A particle in a floor plan of eight rectangles

· · A · ·
· B C D E
F G H · ·

The columns are 1, 4, 4, 4 and 3 wide, and the rows, from the top, 2, 3 and 2 high. Bound the lowest eigenvalue λ of the continuum −∇² in the lettered region, with ψ = 0 on its walls. Where is the coarse lower bound's slack?

Bounds are rounded outwards (lower ones down, upper ones up). Gaps come from the printed bounds.

Enlarging the region lowers λ, so the enclosing 16×7 box gives λ ≥ π²(1/256 + 1/49) ≥ 0.2399. Rounding it into a disc of the same area 71 also lowers it (Faber–Krahn), so λ ≥ 2.4048²π/71 ≥ 0.2558. Along a wall-to-wall chord of length ℓ, the kinetic energy is at least π²/ℓ² per unit probability. Summed over the axis-parallel chords through a point, 1/ℓ² is 1/225 + 1/49 = 274/11025 in C; 1/81 + 1/49 = 130/3969 in H; 1/225 + 1/25 = 2/45 in B; 1/81 + 1/25 = 106/2025 in G; 1/49 + 1/16 = 65/784 in A; 1/225 + 1/9 = 26/225 in D and E; and no less in F. So λ ≥ 274π²/11025 ≥ 0.2452.

The inscribed 8×5 rectangle BCGH gives λ ≤ 89π²/1600 ≤ 0.5490. A better trial state mixes the normalized ground states of three rectangles, each extended by zero: u₁ on BCGH (8×5, level 0.5490), u₂ on ACH (4×7, level 0.8183) and u₃ on BCDE (15×3, level 1.141). Where they overlap, (∫uᵢuⱼ, ∫∇uᵢ·∇uⱼ) is (0.515, 0.184) for u₁u₂; (0.473, 0.208) for u₁u₃; (0.490, 0.121) for u₂u₃. These are rounded to the safe side, and ψ = 10u₁ + 3u₂ + u₃ has ∫ψ² ≥ 153.3 and ∫|∇ψ|² ≤ 79.3317, so λ ≤ 0.5175.

Hersch's method gives each shared edge its own number p, and adds p∫ψ² over that edge to the energy on one side and −p∫ψ² on the other, which changes nothing in total. Each rectangle then separates into intervals with these Robin coefficients at their ends (∞ at walls), and λ is at least the lowest rectangle's level. The table gives each interval's two coefficients and its ground state, with rounded constants and coordinates measured within the rectangle, and adds up the exact levels, each rounded down.

rectangle | x ends: ground state | y ends: ground state | level ≥
A | (∞, ∞): sin(πx/4) | (−0.62, ∞): sinh(0.435(2−y)) | 0.616 − 0.189 = 0.427
B | (∞, −0.23): sin(0.121x) | (0.22, ∞): sin(0.635(3−y)) | 0.014 + 0.402 = 0.416
C | (0.23, 0.82): sin(0.406(4−x) + 0.46) | (0.35, 0.62): cos(0.501y − 0.61) | 0.165 + 0.250 = 0.415
D | (−0.82, 0.83): sinh(0.820(4−x) + 2.6) | (∞, ∞): sin(πy/3) | −0.673 + 1.096 = 0.423
E | (−0.83, ∞): sinh(0.818(3−x)) | (∞, ∞): sin(πy/3) | −0.669 + 1.096 = 0.427
F | (∞, −1.6): sinh(1.43x) | (∞, ∞): sin(πy/2) | −2.031 + 2.467 = 0.436
G | (1.6, −0.14): sin(0.215x + 0.13) | (∞, −0.22): sin(0.613y) | 0.046 + 0.375 = 0.421
H | (0.14, ∞): sin(0.466(4−x)) | (∞, −0.35): sin(0.460y) | 0.216 + 0.211 = 0.427

Hence λ ≥ 0.415, set by C. Subdividing tightens this. Each row below uses the optimal p on its grid for the lower bound, and Rayleigh–Ritz with piecewise biquadratic functions for the upper one. Graded parts grow as 1:3:5:… from both ends.

parts per side | numbers p | functions | lower | upper | gap/upper | time
1 | 8 | 17 | 0.418 | 0.462 | 9.5% | 20 ms
2 equal | 48 | 97 | 0.427 | 0.456 | 6.4% | 20 ms
4 equal | 224 | 449 | 0.438 | 0.454 | 3.5% | 50 ms
8 equal | 960 | 1921 | 0.4454 | 0.4520 | 1.5% | 0.1 s
8 graded | 960 | 1921 | 0.4483 | 0.4514 | 0.69% | 0.1 s
16 graded | 3968 | 7937 | 0.45039 | 0.45128 | 0.20% | 0.6 s

The certificate's 0.415 closes 81% of the gap between Faber–Krahn's 0.2558 and the upper bound 0.45128.

With undivided rectangles, the best p makes all 8 levels equal, and their Lagrange multipliers act as probabilities. On the best trial state the 8 inequalities have a total slack of 0.45128 − 0.418 ≈ 0.033. The shares, uncertified, are:

rectangle | multiplier | trial probability | slack
C | 54.6% | 53.5% | 74.3%
B | 18.8% | 20.4% | 8.1%
H | 11.1% | 12.6% | 4.8%
G | 8.0% | 8.1% | 2.7%
A | 5.3% | 3.9% | 6.8%
D | 2.2% | 1.5% | 3.1%
the other two together | <0.1% | <0.1% | 0.2%